An infinite planar polyene chain of GeCl, with a cell of 7.4 bohr and model ions

The chain runs along x with period a = 7.4 bohr, and each cell holds Ge at (0, 1.05, 0), (1/2, −1.05, 0) and Cl at (0, 5.2, 0), (1/2, −5.2, 0), given as (x/a, y, z) with y and z in bohr. The atoms are clamped model ions, with Z = 4, r_c = 0.95 for Ge, and Z = 7, r_c = 0.74 for Cl. They repel as point charges, and attract an electron by −Z[erf(2r/r_c + 2) + erf(2r/r_c − 2)]/2r. Electrons, N = 22 per cell, move in all of three-dimensional space with kinetic energy p²/2 and repulsion 1/r (atomic units). Bound the ground-state energy per cell, e, in the limit of long periodic supercells.

Bounds are rounded outwards (lower ones down, upper ones up). Gaps and percentages come from the printed numbers.

From below. Replace the repulsion by erf(r/s)/r with s = 1.4, which is smaller and has a positive Fourier transform. Its energy then lies above its tangent at any reference charge (Onsager). Neutralize each ion by Gaussian clouds ∝ exp(−r²/w²), with the charges Ge 2.1 (w = 1.8) + 1.9 (w = 2.7); Cl 7 (w = 1.5). The electrons become independent, and a cloud of charge q adds q erf(r/√(w² + s²))/r to its ion's potential, which makes it short-ranged:

r | 0.4 | 0.8 | 2 | 3 | 4
Ge | 1.2 | 0.049 | −0.56 | −0.15 | −0.037
Cl | 2.1 | −1.5 | −0.59 | −0.090 | −0.010

The constants per cell are −N/(s√π) = −8.866 for the electrons' self-energy, −27.016 for the clouds', and 1.446 from the leftover repulsions Σqq′ erfc(d/√(w² + w′² + s²))/d between sites at distance d. They come from these pairs, at unrounded d:

pair | d | number per cell | energy
Ge–Cl | 4.150 | 2 | 0.759
Ge–Ge | 4.254 | 2 | 0.648
Ge–Cl | 7.263 | 4 | 0.019
Ge–Ge | 7.400 | 2 | 0.017
others | – | – | 0.003

Neumann walls can only lower the levels, so cut space at a centred tube of cross-section 20 × 11. Outside it the potential exceeds −0.0083, so nothing there lies below the Fermi level, −0.0590. Each screened ion's potential is negative from the walls on, so adding its mirror images lowers the potential inside and makes it periodic. Those bands are certified with 4367 cosine and plane waves, where a Schur complement for the others costs 0.10, and on 15 k-points, where concavity in k costs 0.0088. With both allowances they sum to at least −7.790, and the occupied ones, with all but the farthest waves' part of that complement, are:

band | parity | near k = 0 | sampled range | electrons | energy
1 | even in z | −0.816 | −0.816 to −0.814 | 2 | −1.629
2 | even in z | −0.815 | −0.815 to −0.814 | 2 | −1.629
3 | even in z | −0.479 | −0.479 to −0.406 | 2 | −0.907
4 | even in z | −0.340 | −0.406 to −0.340 | 2 | −0.719
5 | even in z | −0.268 | −0.273 to −0.268 | 2 | −0.539
6 | even in z | −0.212 | −0.273 to −0.212 | 2 | −0.491
7 | even in z | −0.202 | −0.227 to −0.202 | 2 | −0.432
8 | even in z | −0.134 | −0.226 to −0.134 | 2 | −0.381
9 | odd in z | −0.226 | −0.226 to −0.217 | 2 | −0.443
10 | odd in z | −0.221 | −0.221 to −0.216 | 2 | −0.437
11 | odd in z | −0.100 | −0.100 to −0.024 | 1.47 | −0.126
12 | even in z | −0.081 | −0.081 to 0.002 | 0.53 | −0.039
The energies total −7.772. Concavity, the farthest waves and rounding take off another 0.018.

From above. Take Bloch orbitals that vanish on the walls (3847 waves, periodic parts frozen around each of 5 k-points). Confining the electric field to the tube can only raise its energy (Thomson), which bounds the electrostatics by an Ewald sum over mirror images, whose cores only repel. The freezing damps exchange at separation r by no more than a factor 1 − (r/20)², and what lies beyond is negative and dropped.

trial state | kinetic | ions and Hartree ≤ | exchange ≤ | e ≤ | time
unpolarized | 12.280 | −40.665 | −6.902 | −35.28 | 11 s

The lower bound depends on the clouds as follows, each with its own s. The sums list the three constants in the order above, and gaps are relative to the trial state's exchange energy.

clouds | s | constants + bands | e ≥ | gap to −35.28, over 6.902 | time
points (w = 0) | 2.3 | −5.397 − 31.889 + 0.212 − 10.083 | −47.16 | 172% | 15 s
Ge 4 (w = 2.2); Cl 7 (w = 1.5) | 1.4 | −8.866 − 27.046 + 1.295 − 7.612 | −42.23 | 101% | 14 s
Ge 2.1 (w = 1.8) + 1.9 (w = 2.7); Cl 7 (w = 1.5) | 1.4 | −8.866 − 27.016 + 1.446 − 7.790 | −42.23 | 101% | 15 s

At fixed clouds, s trades two losses, measured here in the best trial state: the dropped repulsion erfc(r/s)/r, mirror images included, and the energy of the density's fluctuations about its mean.

s | dropped repulsion | fluctuations | constants + bands | e ≥
0.63 | 0.596 | 13.3 | −19.702 − 30.660 + 1.038 − 2.061 | −51.39
0.98 | 1.44 | 6.83 | −12.665 − 29.175 + 1.179 − 3.568 | −44.23
1.4 | 2.89 | 3.71 | −8.866 − 27.016 + 1.446 − 7.790 | −42.23
1.8 | 4.59 | 2.32 | −6.896 − 24.861 + 1.810 − 13.062 | −43.01
2.1 | 5.98 | 1.72 | −5.911 − 23.295 + 2.159 − 17.267 | −44.32

The walls can also be moved in. The spreads are the electrons' uncertified rms y and z.

tube | potential outside ≥ | e ≥ (Neumann) | spread | e ≤ (Dirichlet) | spread
16 × 7 | −0.22 | −42.87 | some at the floor | −34.67 | 4.32, 1.16
18 × 9 | −0.042 | −42.29 | 4.44, 1.30 | −35.19 | 4.38, 1.24
20 × 11 | −0.0083 | −42.23 | 4.43, 1.29 | −35.28 | 4.40, 1.28

So −42.23 ≤ e ≤ −35.28, a gap of 0.316 per electron. Per cell it is 101% of the trial exchange energy and 20% of the upper bound's size. Narrowing the tube to 16 × 7 costs 0.64 below and 0.61 above, and there the proved floor outside, which is not sharp, limits the Fermi level. At s = 1.4 the two losses make up 41.6% and 53.4% of the gap, and the band sum's allowances 1.6%, which leaves 3.4% for the rest.